Delsarte–Yudin bounds for 18 pure states on ℂP² with the flat-topped repulsion exp(−(r/0.6)⁸)

N = 18 pure states of a system with 3 levels act as classical particles. Unit vectors x and y have the distance r = √(1 − |⟨x,y⟩|²). The energy E sums exp(−(r/0.6)⁸) over all 153 pairs, and E₀ is its minimum. Particles may coincide.

Bounds are rounded outwards (lower ones down, upper ones up). Gaps and the slack on the trial come from the printed bounds, and shares of the slack are rounded so that they add up.

Write exp(−(r/0.6)⁸) as f(t), with t = |⟨x,y⟩|². The zonal polynomials of ℂP² are P₁ = (3t − 1)/2, P₂ = (10t² − 8t + 1)/3, P₃ = (35t³ − 45t² + 15t − 1)/4, P₄ = (126t⁴ − 224t³ + 126t² − 24t + 1)/5, P₅ = (462t⁵ − 1050t⁴ + 840t³ − 280t² + 35t − 1)/6, … By the addition theorem, each structure factor S_k = 1 + (1/9) Σ_pairs P_k(t) is a sum of squares. For h = Σ c_k P_k,
E = 162 c₀ − 9 h(1) + Σ_pairs (f − h) + 9 Σ_(k≥1) c_k S_k,
so E₀ ≥ 162 c₀ − 9 h(1) if h ≤ f and c₁, c₂, … ≥ 0. Numerically f = 0.115 + 0.576 P₁ + 0.770 P₂ + 0.157 P₃ − 0.577 P₄ − 0.481 P₅ + 0.179 P₆ + … The negative P₄ term rules out h = f.

Linear programs find h, and interval arithmetic proves h ≤ f. The dual optimum (uncertified) gives a particle w partners at each contact point t, and its first negative S_k shows the least degree worth trying next.
degree | t (w) with w ≥ 0.01 | f(t) | lower bound | next S_k ≤ −0.002 (k ≤ 20) | seconds
1 | 0.294 (17) | 4×10⁻⁷ | 5×10⁻⁵ | S₂ = −1.8 | 0.08
2 | 0 (4.5), 0.4 (12.5) | <10⁻¹², 0.0004 | 0.050 | S₅ = −0.14 | 0.08
5 | 0.006 (4.6), 0.402 (12.4) | <10⁻¹², 0.0005 | 0.055 | – | 0.1

The best of 300 descents has, numerically, 6 kinds of site (3 + 3 + 3 + 3 + 3 + 3), with t from 0.0004 to 0.461. Its S_k start 0.0011, 0.013, 0.24, 2.4, 0.47, 0.77. Its verified energy gives 0.055 ≤ E₀ ≤ 0.186. Relative to the upper bound, the gap is 100% at degree 1, 73% at 2 and 70% at 5.

A short certificate is exactly
h = 0.0021 + 0.015 P₁ + 0.016 P₂,
with h ≤ f proved on 11 subintervals. It has h(1) = 0.0331 against f(1) = 1, so E₀ ≥ 0.042. Its slack on the trial is 0.144. From unrounded values, the S_k supply 1.5% of that. The table shares out the rest, assigning the trial's pairs to the nearest local minimum of f − h.
t | P₁, P₂ | f | h | pairs | share of slack
0 | −0.5, 0.333 | <10⁻¹² | −0.0001 | 48 | 22.6%
0.4 | 0.1, −0.2 | 0.0004 | 0.0004 | 105 | 75.9%
1 | 1, 1 | 1.0000 | 0.0331 | 0 | 0%

The same h gives E₀ ≥ 0.00105N² − 0.01655N for every N.
N | lower | upper
16 | 0.0040 | 0.0648
17 | 0.0221 | 0.1132
18 | 0.042 | 0.186
19 | 0.064 | 0.366
20 | 0.089 | 0.679